³²Si in Elliott's model with pairing: Casimir bounds

³²Si is modelled as six protons and ten neutrons in the sd shell, a finite basis of six oscillator orbitals, outside ¹⁶O. In MeV,
H = −0.05 Q·Q − 0.4 P,
where Q = Σ √(16π/5) r²Y₂ is Elliott's quadrupole operator within the shell (oscillator length 1), and P is isovector pairing, which has the eigenvalue 6 on one fully coherent L = S = 0 pair. Bound the ground-state energy E.

After allowing for any numerical error, bounds are rounded outwards (lower ones down, upper ones up). Gaps come from the printed numbers.

E is at least the sum of the terms' separate minima, which group theory bounds. Q·Q = 4C − 3L(L + 1) ≤ 4C, with the SU(3) Casimir C = λ² + μ² + λμ + 3λ + 3μ. The orbital symmetry is a Young diagram of 16 boxes, with at most four columns (for the four spin–isospin states), the first two holding at least 10. Its greatest C comes from giving its rows to orbitals (n_z, n_x, n_y) in an extreme order, with λ = Σ(n_z − n_x) and μ = Σ(n_x − n_y). For [4 4 4 2 2],
4·(2,0,0) + 4·(1,1,0) + 4·(0,2,0) + 2·(1,0,1) + 2·(0,1,1) = (14, 14, 4), so (λ, μ) = (0, 10) and C = 130.
Another order gives 4·(2,0,0) + 4·(1,1,0) + 4·(1,0,1) + 2·(0,2,0) + 2·(0,1,1) = (16, 10, 6), so (λ, μ) = (6, 4) and C = 106.
The best eight of the eleven diagrams are:
diagram | quanta | (λ, μ) | C | −0.2 C
[4 4 4 2 2] | (14, 14, 4) | (0, 10) | 130 | −26
[4 4 3 3 2] | 4·(2,0,0) + 4·(1,1,0) + 3·(1,0,1) + 3·(0,2,0) + 2·(0,1,1) = (15, 12, 5) | (3, 7) | 109 | −21.8
[4 4 4 2 1 1] | 4·(2,0,0) + 4·(1,1,0) + 4·(0,2,0) + 2·(1,0,1) + (0,1,1) + (0,0,2) = (14, 13, 5) | (1, 8) | 100 | −20
[4 4 3 3 1 1] | 4·(2,0,0) + 4·(1,1,0) + 3·(1,0,1) + 3·(0,2,0) + (0,1,1) + (0,0,2) = (15, 11, 6) | (4, 5) | 88 | −17.6
[4 4 3 2 2 1] | 4·(2,0,0) + 4·(1,1,0) + 3·(0,2,0) + 2·(1,0,1) + 2·(0,1,1) + (0,0,2) = (14, 12, 6) | (2, 6) | 76 | −15.2
[4 3 3 3 3] | 4·(2,0,0) + 3·(1,1,0) + 3·(1,0,1) + 3·(0,2,0) + 3·(0,1,1) = (14, 12, 6) | (2, 6) | 76 | −15.2
[4 3 3 3 2 1] | 4·(2,0,0) + 3·(1,1,0) + 3·(1,0,1) + 3·(0,2,0) + 2·(0,1,1) + (0,0,2) = (14, 11, 7) | (3, 4) | 58 | −11.6
[4 4 2 2 2 2] | 4·(2,0,0) + 4·(1,1,0) + 2·(1,0,1) + 2·(0,2,0) + 2·(0,1,1) + 2·(0,0,2) = (14, 10, 8) | (4, 2) | 46 | −9.2

The SO(5) quasi-spin Casimir gives P = (16 − v)(14 − v)/8 + [t(t + 1) − T(T + 1)]/2, when v nucleons of isospin t are unpaired. For T ≥ 2, its greatest values are 25 at (v, t, T) = (0, 0, 2), 19 at (2, 1, 2), 18 at (0, 0, 4), 16 at (2, 1, 3) and 15 at (2, 0, 3). Together, E ≥ −26 − 0.4·25 = −36 MeV.

The density-matrix conditions DQG (⟨O†O⟩ ≥ 0 for O quadratic in the nucleon operators) and T1, T2 (⟨O†O + OO†⟩ ≥ 0 for cubic O), averaged over isospin with ⟨T²⟩ ≥ 6, treat the terms together. The caps Q·Q ≤ 520 and P ≤ 25 can be added to them. Gaps to the best upper bound are shares of the quadrupole energy's cap, 26 MeV, and the relaxations' means are uncertified.
method | bound | gap | ⟨Q·Q⟩ | ⟨P⟩ | time
separate minima | ≥ −36.00 | 17% | – | – | –
DQG | ≥ −41.82 | 39% | 638.18 | 24.76 | 90 ms
DQG, caps | ≥ −36.00 | 17% | 520.00 | 25.00 | 90 ms
DQG, T1, T2 | ≥ −33.99 | 9.3% | 531.35 | 18.55 | 0.8 s
DQG, T1, T2, caps | ≥ −33.88 | 8.9% | 520.00 | 19.69 | 0.8 s
Hartree–Fock | ≤ −27.47 | – | 461.60 | 10.99 | 0.1 s
diagonalization | ≤ −31.57 | – | 502.62 | 16.10 | 0.8 s

The DQG optimum exceeds Q·Q's cap by 118.18. Adding one cap alone raises its bound to −36.01 for Q·Q, and the other changes nothing to these digits. With T1 and T2, the optimum exceeds Q·Q's cap by 11.35. Bounding only the mean of T² admits states of lower isospin, for which these caps needn't hold. In the best trial state, the terms fall short of their caps by 0.05·(520 − 502.62) ≈ 0.87 MeV (Q·Q) and 0.4·(25 − 16.10) ≈ 3.56 MeV (P). In all, −33.88 ≤ E ≤ −31.57 MeV, with the lower bound from the row for DQG, T1, T2 and caps, whose own certificate isn't printed. Since no other term can pass its cap, the ground state has ⟨Q·Q⟩ ≥ (31.57 − 0.4·25)/0.05 ≥ 431.